Bounds on the torsion barrier of HGeOH

HGeOH is a chain H–Ge–O–H′ with dihedral angle τ (0° is cis), with z pointing from Ge to O and H in the yz plane on the +y side. The geometries, and the symmetries whose lowest states are wanted, are (each labelled in its own group):
τ | Ge–H | Ge–O | O–H′ | ∠HGeO | ∠H′OGe | state | configuration
0° | 1.63 Å | 1.80 Å | 0.97 Å | 96° | 115° | ¹A′ in Cs | 14a′² 5a″² 15a′² 16a′²
90° | 1.63 Å | 1.79 Å | 0.96 Å | 98° | 133° | ¹A in C₁ | 18a² 19a² 20a² 21a²
180° | 1.61 Å | 1.80 Å | 0.97 Å | 93° | 111° | ¹A′ in Cs | 14a′² 15a′² 5a″² 16a′²

At each geometry Ĥ is the Coulomb Hamiltonian of 8 electrons (34 more are frozen) in 8 orbitals: the highest occupied orbitals of restricted Hartree–Fock in cc-pVTZ, and the virtual combinations that complete the STO-3G space by largest overlap. Its rounded integrals define a finite-basis problem, not the continuum one. Bound the energy differences, in mEh, from k Lanczos steps on each Hartree–Fock (HF) determinant. Bounds are rounded outwards. Widths are taken from the printed bounds; other table entries, intermediate steps and diagnostics use unrounded values.

As exceptions, Ritz differences, bounds on differences and percentages based on them come from bounds that are already rounded. The percentage after “at least” is rounded down.

Count each spectrum from its own HF energy (−2151.457 Eh at 180°), so that the first Lanczos element is a₁ = 0. Later diagonal elements are a_k, and off-diagonal ones b_k. β is the second level rounded down, proved by an untimed Cholesky factorization of the whole matrix with its lowest state lifted. Percentages are the largest uncertified weights of excitations.
τ | HF energy | states | second level | β | largest part of b₁² | b₁ | a₂ | b₂
0° | −0.28838 | 924 | 82% 5a″ → 6a″ | 262 | 8.1% 16a′² → 18a′² | 203.91 | 1279.72 | 555.52
90° | 12.13536 | 1764 | 91% 21a → 22a | 124 | 12% 21a² → 24a² | 187.63 | 1228.01 | 521.60
180° | 0 | 924 | 80% 5a″ → 6a″ | 259 | 10% 15a′ 5a″ → 6a″ 17a′ | 205.86 | 1288.55 | 564.16

The lowest Ritz value U is an upper bound, and Temple's U − σ²/(β − U) a lower one. Lehmann's, the best from the same moments, is the lowest level after adding the diagonal element that makes β an eigenvalue. Take k = 2. At 180°, U = 1288.55/2 − √(1288.55²/4 + 205.86²) ≈ −32.09, with the residual σ = 564.16×32.09/√(205.86² + 32.09²) = 86.89, so Temple gives −32.09 − 86.89²/291.09 ≈ −58.1. Lehmann's extra element is 259 + 564.16²/(1288.55 − 259 + 205.86²/259) = 525.7, which gives −53.5. At 90°, U = 1228.01/2 − √(1228.01²/4 + 187.63²) ≈ −28.03, with the residual σ = 521.60×28.03/√(187.63² + 28.03²) = 77.07, so Temple gives −28.03 − 77.07²/152.03 ≈ −67.1. Lehmann's extra element is 124 + 521.60²/(1228.01 − 124 + 187.63²/124) = 320.0, which gives −61.2.

To enclose the difference between 90° and 180° (uncertified, 17.44), start from that of the HF energies, add a bound on the first one's correlation energy, and subtract the opposite bound on the second's. The correlation energies shown use Lehmann's bound:
k | ms | correlation, 180° | correlation, 90° | Ritz difference (no bound) | Temple | Lehmann | width/difference
1 | 3 | [−163.7, 0] | [−284.0, 0] | 12.1 | [−271.9, 175.9] | [−271.9, 175.9] | 26
2 | 5 | [−53.5, −32.0] | [−61.2, −28.0] | 16.1 | [−23.0, 42.3] | [−17.1, 37.7] | 3.1
3 | 8 | [−42.0, −36.3] | [−40.3, −31.4] | 17.04 | [4.3, 25.6] | [8.1, 22.8] | 0.84
4 | 10 | [−39.7, −37.5] | [−36.3, −32.4] | 17.24 | [9.8, 21.6] | [13.3, 19.5] | 0.36
6 | 15 | [−38.83, −38.39] | [−33.92, −33.15] | 17.38 | [15.84, 18.62] | [16.60, 17.82] | 0.070
8 | 20 | [−38.658, −38.585] | [−33.44, −33.29] | 17.43 | [17.160, 17.606] | [17.280, 17.504] | 0.013
10 | 24 | [−38.637, −38.624] | [−33.351, −33.326] | 17.43 | [17.385, 17.475] | [17.408, 17.447] | 0.0022

Against the uncertified −38.63 and −33.33, the printed upper bounds at k = 4 are off by 1.13 and 0.93, which cancel to 0.2 in their difference. In the enclosure they add, along with Lehmann's 1.07 and 2.97, to 6.1 before its own rounding. The first row to prove that 90° lies above 180° is k = 3. Correlation within this space raises the difference by at least 43%.

τ | largest weights (uncertified) | correlation, k = 10 | above 180° | kJ/mol | CCSD(T), kJ/mol
0° | 96% RHF | [−38.119, −38.107] | [0.216, 0.242] | [0.56, 0.64] | 0.6
90° | 96% RHF | [−33.351, −33.326] | [17.408, 17.447] | [45.70, 45.81] | 43.3
180° | 96% RHF | [−38.637, −38.624] | 0 | 0 | 0

No other symmetry of the same spin in this space falls below these bounds. So in this model any path from 180° through the 90° geometry climbs at least 45.70 kJ/mol; other paths are not bounded. The last column, uncertified, correlates the valence electrons in all of cc-pVTZ. It puts 90° 5.4% below the middle of its interval, an effect of the small space that the bounds do not cover.